Lowest energy at 1 flux quantum per cell in an oblique lattice with plane group p1

A spinless charge in the infinite plane has H = (−i∇ − A)² + V, with

V = −0.05 C₁ + 0.05 C₂ + 0.05 C₃
C₁ = cos x
C₂ = sin y
C₃ = cos(x − y)

The coordinates are the phases bᵢ·r of the cell's reciprocal basis, so ∇² = ∂x² + 0.5∂x∂y + 1.25∂y², with energies in units of ħ²b₁²/2m. Reciprocal vectors G = (h, j) have integer entries, and |G|² = h² + 0.5hj + 1.25j². Lengths are in units of 1/b₁. The field B = curl A is uniform, and B times the cell's area is 2π × 1. Bound the bottom E₀ of the spectrum.

Bounds are rounded outwards (lower ones down, upper ones up) unless marked ≈, and the factors exp(−X/2) and √(1 − exp(−X)) below are rounded up. Percentages come from the printed numbers.

The cell's area is 4π²/√1.1875, so B ≈ 0.17343508, and without V the Landau levels are (2n + 1)B. Term by term V ≥ −(0.05×1 + 0.05×1 + 0.05×1) = −0.15, and subdividing the cell proves V ≥ v = −0.13. Hence E₀ ≥ B + v ≥ 0.0434. By the diamagnetic inequality, E₀ is also at least its value with no field, which plane waves put above −0.0030. To mix the two, let K = (−i∇ − A)² ≥ B and write H = 0.9K + (0.1K + V). The bracket is at least the bottom of −0.1∇² + V, which plane waves put above −0.0284. So E₀ ≥ 0.9B − 0.0284 ≥ 0.1276, better than either.

Let P project on the lowest Landau level. It turns a wave exp(iG·r) into exp(−X/2) times a unitary, with X = |G|²/2B. These are the waves of V and V²:

wave | G² | sum of coefficients' sizes ≤ | X | exp(−X/2) ≤
C₁ | 1 | 1 | 2.88 | 0.237
C₂ | 1.25 | 1 | 3.604 | 0.165
C₃ | 1.75 | 1 | 5.05 | 0.081
C₄ = sin x | 1 | 1 | 2.88 | 0.237
C₅ = cos y | 1.25 | 1 | 3.604 | 0.165
C₆ = sin(x − y) | 1.75 | 1 | 5.05 | 0.081
C₇ = sin(x + y) | 2.75 | 1 | 7.93 | 0.019
C₈ = cos 2x | 4 | 1 | 11.5 | 0.004
C₉ = cos(2x − y) | 4.25 | 1 | 12.3 | 0.003
C₁₀ = sin(x − 2y) | 5 | 1 | 14.4 | 0.001
C₁₁ = cos 2y | 5 | 1 | 14.4 | 0.001
C₁₂ = cos(2x − 2y) | 7 | 1 | 20.2 | 0.001

So ‖PVP‖ ≤ 0.05×0.237 + 0.05×0.165 + 0.05×0.081 = 0.02415. Each wave leaks out of the level with amplitude √(1 − exp(−X)), so the squared coupling to higher levels is at most (0.05×0.972 + 0.05×0.987 + 0.05×0.997)² ≤ 0.02185. It's also at most ‖PV²P‖, and
V² = 0.00375 + 0.0025 C₄ − 0.0025 C₅ + 0.0025 C₆ − 0.0025 C₇ + 0.00125 C₈ − 0.0025 C₉ − 0.0025 C₁₀ − 0.00125 C₁₁ + 0.00125 C₁₂
makes that at most 0.00375 + 0.0025×0.237 + 0.0025×0.165 + 0.0025×0.081 + 0.0025×0.019 + 0.00125×0.004 + 0.0025×0.003 + 0.0025×0.001 + 0.00125×0.001 + 0.00125×0.001 ≤ 0.00503. The two blocks of H are at least B − 0.02415 ≥ 0.14928 and 3B + v ≥ 0.39030. The 2×2 matrix with that diagonal and squared coupling 0.00503 gives E₀ ≥ 0.1299, the best so far. From above, the level's Gaussian state damps each wave by exp(−X). Centred at (0, 3/2)π, where C₁ ≈ 1.00, C₂ ≈ −1.00 and C₃ ≈ 0, it gives E₀ ≤ 0.1693.

The unitaries for (1, 0) and (0, 1) commute up to exp(±2πi × 1), so they reduce to plain phases exp(iθ₁) and exp(iθ₂). Now let P keep N levels. At each θ, Ritz's method gives an upper bound. Any E < (2N + 1)B + v is a lower one if no eigenvalue falls below it on subtracting [PV²P − (PVP)²]/[(2N + 1)B + v − E] (Schur). The best state's energy is stationary in θ, so a grid of half-spacing δ misses it by at most ½Σ|V(G)|(|h| + |j|)²δ² ≈ 0.150δ², an allowance that the lower bounds include.

N | (2N + 1)B + v | E₀ ≥ | E₀ ≤ | width/(B − E₀) | allowance for θ | time
1 | 0.39 | 0.1405 | 0.1520 | 49% | 5.6×10⁻⁵ | 0.4 s
2 | 0.74 | 0.1471 | 0.1520 | 21% | 5.6×10⁻⁵ | 0.4 s
4 | 1.43 | 0.1495 | 0.1512 | 7.3% | 6.3×10⁻⁶ | 0.5 s
8 | 2.82 | 0.15006 | 0.15019 | 0.56% | 6.3×10⁻⁶ | 0.5 s
32 | 11.14 | 0.1500740 | 0.1500804 | 0.027% | 6.3×10⁻⁶ | 1.0 s

So 0.1500740 ≤ E₀ ≤ 0.1500804, and the lattice lowers the energy by between 0.0233546 and 0.0233611. The lowest level's upper bound alone finds 92% of the proved 0.0233546. At other fields:

flux quanta | B | E₀ | B − E₀
0 | 0 | [−0.0030, −0.0029] | [0.0029, 0.0030]
1 | 0.17343508 | [0.1500740, 0.1500804] | [0.0233546, 0.0233611]
2 | 0.34687 | [0.3130, 0.3132] | [0.0336, 0.0339]